Quantum Max Cut on a graph with 9 vertices and 15 edges

On 9 qubits, hᵢⱼ = (1 − SWAPᵢⱼ)/2 projects on a singlet. Bound the top eigenvalue λ of Σ hᵢⱼ over the 15 edges 1–2, 1–5, 2–3, 2–7, 2–9, 3–4, 3–6, 4–5, 4–8, 5–6, 5–8, 6–7, 7–8, 7–9, 8–9.

Bounds are rounded outwards (lower ones down, upper ones up). Percentages come from the printed bounds, and the share of λ that the matching achieves is rounded down.

Any state's score bounds λ from below. A maximum cut, {1,3,5,7,9} | {2,4,6,8}, misses 1–5, 4–8, 7–9, and scores 12/2 as a product state. Singlets on the matching 1–2, 3–6, 4–8, 7–9 leave 1/4 on the other edges, and score 4 + 11/4 = 6.75.

From above, a star of d edges has Σh ≤ (d+1)/2, so the positive parts of 2⟨h⟩ − 1 form a fractional matching. Its dual, yᵢ + yⱼ ≥ 1 with y = 1/2 on every vertex, gives λ ≤ (15 + 4.5)/2 = 9.75.

Squares of Hermitian operators are nonnegative, and expand by h² = h and {hᵢⱼ, hᵢₖ} = (hᵢⱼ + hᵢₖ − hⱼₖ)/2.
  (7 − 3(h₁₂ + h₂₇ + h₂₉) − 2h₂₃)² = 49 − 21(h₁₂ + h₂₇ + h₂₉) − 15h₂₃ − 3(h₁₃ + h₃₇ + h₃₉) − 4.5(h₁₇ + h₁₉ + h₇₉), weight 5
  (3 − (h₂₃ + h₃₆) − 2h₃₄)² = 9 − 3.5(h₂₃ + h₃₆) − 6h₃₄ − (h₂₄ + h₄₆) − 0.5h₂₆, weight 9
  (5 − 3(h₃₄ + h₄₈) − 2h₄₅)² = 25 − 13.5(h₃₄ + h₄₈) − 10h₄₅ − 3(h₃₅ + h₅₈) − 4.5h₃₈, weight 4
  (3 − 2h₁₅ − (h₄₅ + h₅₆ + h₅₈))² = 9 − 5h₁₅ − 3(h₄₅ + h₅₆ + h₅₈) − (h₁₄ + h₁₆ + h₁₈) − 0.5(h₄₆ + h₄₈ + h₆₈), weight 16
  (9 − 4h₃₆ − 3h₅₆ − 6h₆₇)² = 81 − 38h₃₆ − 30h₅₆ − 51h₆₇ − 6h₃₅ − 12h₃₇ − 9h₅₇, weight 2
  (5 − 2(h₄₈ + h₅₈ + h₇₈ + h₈₉))² = 25 − 10(h₄₈ + h₅₈ + h₇₈ + h₈₉) − 2(h₄₅ + h₄₇ + h₄₉ + h₅₇ + h₅₉ + h₇₉), weight 3
  (3 − 2(h₄₅ + h₄₈ + h₅₈))² = 9 − 6(h₄₅ + h₄₈ + h₅₈), weight 3
  (3 − 2(h₇₈ + h₇₉ + h₈₉))² = 9 − 6(h₇₈ + h₇₉ + h₈₉), weight 13
The weighted sum is ≥ 0, with constant 5×49 + 9×9 + 4×25 + 16×9 + 2×81 + 3×25 + 3×9 + 13×9 = 951. Dropping non-edges, each coefficient of −h should reach 108:
  1–2: 5×21 = 105, short by 3
  1–5: 16×5 = 80, short by 28
  2–3: 5×15 + 9×3.5 = 106.5, short by 1.5
  2–7: 5×21 = 105, short by 3
  2–9: 5×21 = 105, short by 3
  3–4: 9×6 + 4×13.5 = 108
  3–6: 9×3.5 + 2×38 = 107.5, short by 0.5
  4–5: 4×10 + 16×3 + 3×2 + 3×6 = 112
  4–8: 4×13.5 + 16×0.5 + 3×10 + 3×6 = 110
  5–6: 16×3 + 2×30 = 108
  5–8: 4×3 + 16×3 + 3×10 + 3×6 = 108
  6–7: 2×51 = 102, short by 6
  7–8: 3×10 + 13×6 = 108
  7–9: 5×4.5 + 3×2 + 13×6 = 106.5, short by 1.5
  8–9: 3×10 + 13×6 = 108
Since h ≤ 1, λ ≤ (951 + 46.5)/108 < 9.2362.

Diagonalization certifies 8.07511 ≤ λ ≤ 8.07512. Measured from the lower end, the stars are 21% off and these squares 14%. At level k of a hierarchy, a semidefinite program finds the best sum of squares of degree-k polynomials in Paulis or swaps:
  Pauli level 1 (36 moments): λ ≤ 11.0284, 37% off
  swap level 1 (414 moments): λ ≤ 8.3848, 3.8% off
  Pauli level 2 (414 moments, 0.2 s): λ ≤ 8.1721, 1.2% off
  swap level 1 plus products of two edges (1432 moments, 2 s): λ ≤ 8.07512, <0.001% off

Uncertified ⟨h⟩ at swap level 1 (in brackets, the top eigenstate): 0.58 (0.45) on 1–2, 0.66 (0.49) on 1–5, 0.50 (0.48) on 2–3, 0.53 (0.64) on 2–7, 0.61 (0.68) on 2–9, 0.73 (0.69) on 3–4, 0.62 (0.69) on 3–6, 0.57 (0.71) on 4–5, 0.43 (0.20) on 4–8, 0.56 (0.62) on 5–6, 0.41 (0.41) on 5–8, 0.71 (0.58) on 6–7, 0.51 (0.67) on 7–8, 0.25 (0.03) on 7–9, 0.72 (0.75) on 8–9. The relaxation puts 12.213 on the 36 pairs within {1…9}, where a total spin ≥ 1/2 allows (9 − 1)(9 + 3)/8 = 12. That constraint alone gives 8.3328, closing 17% of the gap.

Total spin 9/2 scores 0. For each lower total spin S, the top eigenvalue, and its bound from swap level 1 with ⟨hS²⟩ = S(S+1)⟨h⟩ imposed:
  S = 7/2, irrep [8,1], dimension 9 − 1 = 8: x/2 ≈ 3.088, where x⁴ − 16x³ + 90x² − 208x + 166 = 0; bound 3.100
  S = 5/2, irrep [7,2], dimension 36 − 9 = 27: 5.624; bound 5.728
  S = 3/2, irrep [6,3], dimension 84 − 36 = 48: 7.275; bound 7.471
  S = 1/2, irrep [5,4], dimension 126 − 84 = 42: 8.075; bound 8.314
Only S = 1/2 has a bound reaching λ.

By the printed squares alone, the matching achieves 6.75/9.2362 ≥ 73.0% of λ. With an integral matching the star formula would read (15 + 4)/2 = 9.5, and the squares prove that too.